Matching powers in a factorization for a sech-type well in three-dimensional hyperbolic space

(a) A particle in three-dimensional hyperbolic space of curvature −1 has H = −∇² + V with V = −(71/4) sech²r + 14 sech⁴r − (15/2) sech⁶r + (5/4) sech⁸r − (1/4) sech¹⁰r (ħ²/2m = 1), where r is the distance from a fixed point. E₀ is its lowest energy. Choose the factorization so as to cancel as much of V as possible. Does it give E₀ exactly?
(b) As in (a), with V = −(71/4) sech²r + 34 sech⁴r − 40 sech⁶r + 15 sech⁸r − 9 sech¹⁰r.

Bounds are rounded outwards (lower ones down, upper ones up). Gaps and percentages come from the rounded numbers as printed.

(a) The ground state has no node, so work among radial states. Here ∇²ψ = ψ″ + 2ψ′ coth r, with weight sinh²r. Put y = sech²r ∈ (0, 1], so that y′ = −2y tanh r, tanh²r = 1 − y and V = −71y/4 + 14y² − 15y³/2 + 5y⁴/4 − y⁵/4.

For real W(r), integrating ‖ψ′ + Wψ‖² by parts gives H = A†A + U, with A = d/dr + W and U = V + div W − W², where div W = W′ + 2W coth r. As A†A ≥ 0, E₀ ≥ inf U, and a number lies under U if the difference can be written with no negative term. Take W = (k + by + ay²) tanh r, and cancel the coefficients in U of
  y⁵: a² − 1/4 = 0, take a = 1/2
  y⁴: −a² + 2ab + 5/4 = b + 1 = 0, so b = −1
  y³: −2ab + 2ak + b² + 5a − 15/2 = k − 3 = 0, so k = 3

With W = (3 − y + y²/2) tanh r,
  div W = 6 + 3y − 4y² + 5y³/2 and W² = 9 − 15y + 10y² − 5y³ + 5y⁴/4 − y⁵/4
  U = y/4 − 3
  U + 3 = y/4 ≥ 0
so E₀ ≥ −3, though not with equality, as U isn't constant.

It pays to cancel less. For W = (89/30 − y + y²/2) tanh r,
  div W = 89/15 + 89y/30 − 4y² + 5y³/2 and W² = 7921/900 − 13261y/900 + 99y²/10 − 149y³/30 + 5y⁴/4 − y⁵/4
  U = −2581/900 − 11y/225 + y²/10 − y³/30
  U + 72/25 = 11/900 − 11y/225 + y²/10 − y³/30 = (11/225)(y − 1/2)² + y²(23/450 − y/30) ≥ 0
so E₀ ≥ −72/25 = −2.88.

Upper bound. The mean energy of any trial state is at least E₀. Take ψ = φ = (sech r)^(11/4), so that ψ′/φ = −(11/4) tanh r. Averaging over the normalized φ², ⟨yⁿ⁺¹⟩/⟨yⁿ⟩ = (4n + 7)/(4n + 13), so ⟨y⟩ = 7/13, ⟨y²⟩ = 77/221, ⟨y³⟩ = 55/221, ⟨y⁴⟩ = 209/1105 and ⟨y⁵⟩ = 4807/32045. Then
  kinetic = ⟨121/16 − 121y/16⟩ = 121/16 − 847/208 = 363/104
  potential = ⟨−71y/4 + 14y² − 15y³/2 + 5y⁴/4 − y⁵/4⟩ = −497/52 + 1078/221 − 825/442 + 209/884 − 4807/128180 = −813617/128180
and E₀ ≤ 363/104 − 813617/128180 < −2.8570.

So −2.8800 ≤ E₀ ≤ −2.8570, a gap of 0.59% of the binding energy (3.87 below the continuum at 1). Numerically (uncertified) E₀ ≈ −2.86795. On the same scale the lower bounds −3.0000 and −2.8800 miss it by 3.4% and 0.31%, and the upper by 0.28%.

(b) Put y = sech²r ∈ (0, 1], so that y′ = −2y tanh r, tanh²r = 1 − y and V = −71y/4 + 34y² − 40y³ + 15y⁴ − 9y⁵.

Take W = (k + by + ay²) tanh r, and cancel the coefficients in U of
  y⁵: a² − 9 = 0, take a = 3
  y⁴: −a² + 2ab + 15 = 6b + 6 = 0, so b = −1
  y³: −2ab + 2ak + b² + 5a − 40 = 6k − 18 = 0, so k = 3

With W = (3 − y + 3y²) tanh r,
  div W = 6 + 3y − 9y² + 15y³ and W² = 9 − 15y + 25y² − 25y³ + 15y⁴ − 9y⁵
  U = y/4 − 3
  U + 3 = y/4 ≥ 0
so E₀ ≥ −3, though not with equality, as U isn't constant.

It pays to cancel less. For W = (44/15 − 29y/30 + 3y²) tanh r,
  div W = 88/15 + 44y/15 − 89y²/10 + 15y³ and W² = 1936/225 − 3212y/225 + 4357y²/180 − 21901y³/900 + 74y⁴/5 − 9y⁵
  U = −616/225 − 487y/900 + 161y²/180 − 599y³/900 + y⁴/5
  U + 1727/600 = (y − 1/2)²[(1 − y)(239/900 − y/5) + 17/150] + (11/240)(1 − y) ≥ 0
so E₀ ≥ −1727/600 > −2.879.

Upper bound. Take ψ = φ = sech³r, so that ψ′/φ = −3 tanh r. Averaging over the normalized φ², ⟨yⁿ⁺¹⟩/⟨yⁿ⟩ = 2(n + 2)/(2n + 7), so ⟨y⟩ = 4/7, ⟨y²⟩ = 8/21, ⟨y³⟩ = 64/231, ⟨y⁴⟩ = 640/3003 and ⟨y⁵⟩ = 512/3003. Then
  kinetic = ⟨9 − 9y⟩ = 9 − 36/7 = 27/7
  potential = ⟨−71y/4 + 34y² − 40y³ + 15y⁴ − 9y⁵⟩ = −71/7 + 272/21 − 2560/231 + 3200/1001 − 1536/1001 = −509/77
and E₀ ≤ 27/7 − 509/77 = −212/77 < −2.753.

A more flexible state does better. Take ψ = (1 + 2y)φ with φ = (sech r)^(5/2), so that ψ′/φ = (−5/2 − 9y) tanh r. Averaging over the normalized φ², ⟨yⁿ⁺¹⟩/⟨yⁿ⟩ = (2n + 3)/(2(n + 3)), so ⟨y⟩ = 1/2, ⟨y²⟩ = 5/16, ⟨y³⟩ = 7/32, ⟨y⁴⟩ = 21/128, ⟨y⁵⟩ = 33/256, ⟨y⁶⟩ = 429/4096 and ⟨y⁷⟩ = 715/8192. Then
  norm = ⟨1 + 4y + 4y²⟩ = 1 + 2 + 5/4 = 17/4
  kinetic = ⟨25/4 + 155y/4 + 36y² − 81y³⟩ = 25/4 + 155/8 + 45/4 − 567/32 = 613/32
  potential = ⟨−71y/4 − 37y² + 25y³ − 9y⁴ − 109y⁵ + 24y⁶ − 36y⁷⟩ = −71/8 − 185/16 + 175/32 − 189/128 − 3597/256 + 1287/512 − 6435/2048 = −63743/2048
and E₀ ≤ (613/32 − 63743/2048)/(17/4) = −24511/8704 < −2.816.

So −2.879 ≤ E₀ ≤ −2.816, a gap of 1.6% of the binding energy (3.85 below the continuum at 1). Numerically (uncertified) E₀ ≈ −2.8486. On the same scale the lower bounds −3.000 and −2.879 miss it by 3.9% and 0.79%, and the upper bounds −2.753 and −2.816 by 2.5% and 0.85%.